Rydberg blockade on a king's graph with vacancies (21 atoms), at detuning Δ = 1

21 atoms sit on a square grid of spacing 1 (dots are empty):
  1  2  3  4  5
  6  7  8  9 10
 11 12 13  . 14
  . 15 16 17 18
  . 19 20 21  .
A radius of 1.6 blockades 54 pairs. No such pair may be doubly excited. In units of half the Rabi frequency, H = −Σ σˣᵢ − Δk on the allowed configurations, where k counts excited atoms and Δ = 1. Bound the lowest energy E₀.

Bounds, including those on Hψ/ψ, ⟨k⟩ and the cliques' levels, are rounded outwards (lower ones down, upper ones up). Widths come from the printed bounds.

Keeping the blockade only inside the cliques {1,2,6}, {3}, {4,5,9,10}, {7,8,12,13}, {11}, {14}, {15,16,19,20}, {17,18,21} enlarges the space, which can only lower the energy. Each clique is then a superatom whose drive grows as √size, with lowest level −(1 + √(1 + 4×4))/2 > −2.562, −(1 + √(1 + 4×3))/2 > −2.303 and −(1 + √(1 + 4×1))/2 > −1.619, so E₀ ≥ −3×2.562 − 2×2.303 − 3×1.619 = −17.149.

Off-diagonal elements are ≤ 0, so E₀ ≥ min Hψ/ψ for any ψ > 0 (Barta). The N(k) configurations with k excitations leave at most F(k) atoms free to be excited. Take ψ = 0.83ᵏ. Then Hψ/ψ (last column) is lowest for an excited set that leaves the most free:
k | N | such a set | its free atoms | F | −k/0.83 − k − 0.83F ≥
0 | 1 | {} | {1…21} | 21 | −17.43
1 | 21 | {1} | {3,4,5,8…21} | 17 | −16.32
2 | 156 | {1,11} | {3,4,5,8,9,10,13,14,16…21} | 14 | −16.03
3 | 511 | {1,3,5} | {11…21} | 11 | −15.75
4 | 755 | {5,14,19,21} | {1,2,3,6,7,8,11,12,13} | 9 | −16.29
5 | 492 | {1,3,5,11,13} | {14,18,19,20,21} | 5 | −15.18
6 | 147 | {1,3,5,11,13,14} | {19,20,21} | 3 | −15.72
7 | 20 | {1,3,5,11,13,14,19} | {21} | 1 | −16.27
8 | 1 | {1,3,5,11,13,14,19,21} | {} | 0 | −17.64
So this ψ gives E₀ ≥ −17.64. From above, ψ = 0.8ᵏ weights the rows by N×0.64ᵏ ≈ 1, 13.4, 63.9, 134, 127, 52.8, 10.1, 0.880, 0.0281. The unrounded weights give ⟨k⟩ ≥ 3.428, so E₀ ≤ −(1 + 2/0.8)⟨k⟩ ≤ −11.99.

Now let ψ be any function of k. Barta gives E₀ ≥ −15.78 if every ratio r(k) = ψ(k+1)/ψ(k) has F(k)r(k) ≤ 15.78 − k − k/r(k−1). Rounding each down:
  r(0) = 15.78/21 → 0.751
  r(1) = (15.78 − 1 − 1/0.751)/17 → 0.791
  r(2) = (15.78 − 2 − 2/0.791)/14 → 0.803
  r(3) = (15.78 − 3 − 3/0.803)/11 → 0.822
  r(4) = (15.78 − 4 − 4/0.822)/9 → 0.768
  r(5) = (15.78 − 5 − 5/0.768)/5 → 0.853
  r(6) = (15.78 − 6 − 6/0.853)/3 → 0.915
  r(7) = (15.78 − 7 − 7/0.915)/1 → 1.129
and finally 15.78 − 8 − 8/1.129 ≈ 0.69 ≥ 0. This is a tridiagonal eigenproblem with squared off-diagonals (k+1)F(k) = 21, 34, 42, 44, 45, 30, 21, 8. Rayleigh's upper bound replaces F(k) by its mean (k+1)N(k+1)/N(k), giving 21, 2²×156/21 ≈ 29.7, 3²×511/156 ≈ 29.5, 4²×755/511 ≈ 23.6, 5²×492/755 ≈ 16.3, 6²×147/492 ≈ 10.8, 7²×20/147 ≈ 6.67, 8²×1/20 ≈ 3.20.

Barta's and Rayleigh's bounds, each optimized separately, with parameters counted after symmetry and widths relative to the 5.3614 that driving provably gains below −8:
  ψ(k), from the two tridiagonal eigenvalues (8 parameters): [−15.7711, −12.1538], 67%
  a factor per excited atom (21 parameters, 0.1 s): [−15.1735, −13.3232], 35%
  × a function of k (28 parameters, 0.2 s): [−14.3319, −13.3340], 19%
  × a factor per free atom (46 parameters, 0.9 s): [−13.5780, −13.3578], 4.1%
  × pair factors at distance 2 in the blockade graph (104 parameters, 10 s): [−13.4580, −13.3593], 1.8%
  eigenvector (all 2104 configurations): [−13.3615, −13.3614]

Elsewhere ψ(k) gives [−4.40, −4.08] at Δ = −4, [−11.75, −9.23] at Δ = 0, [−20.92, −17.69] at Δ = 2 and [−160.41, −160.16] at Δ = 20. For large Δ the ends approach −8Δ − 8/Δ and −8Δ − 3.20/Δ.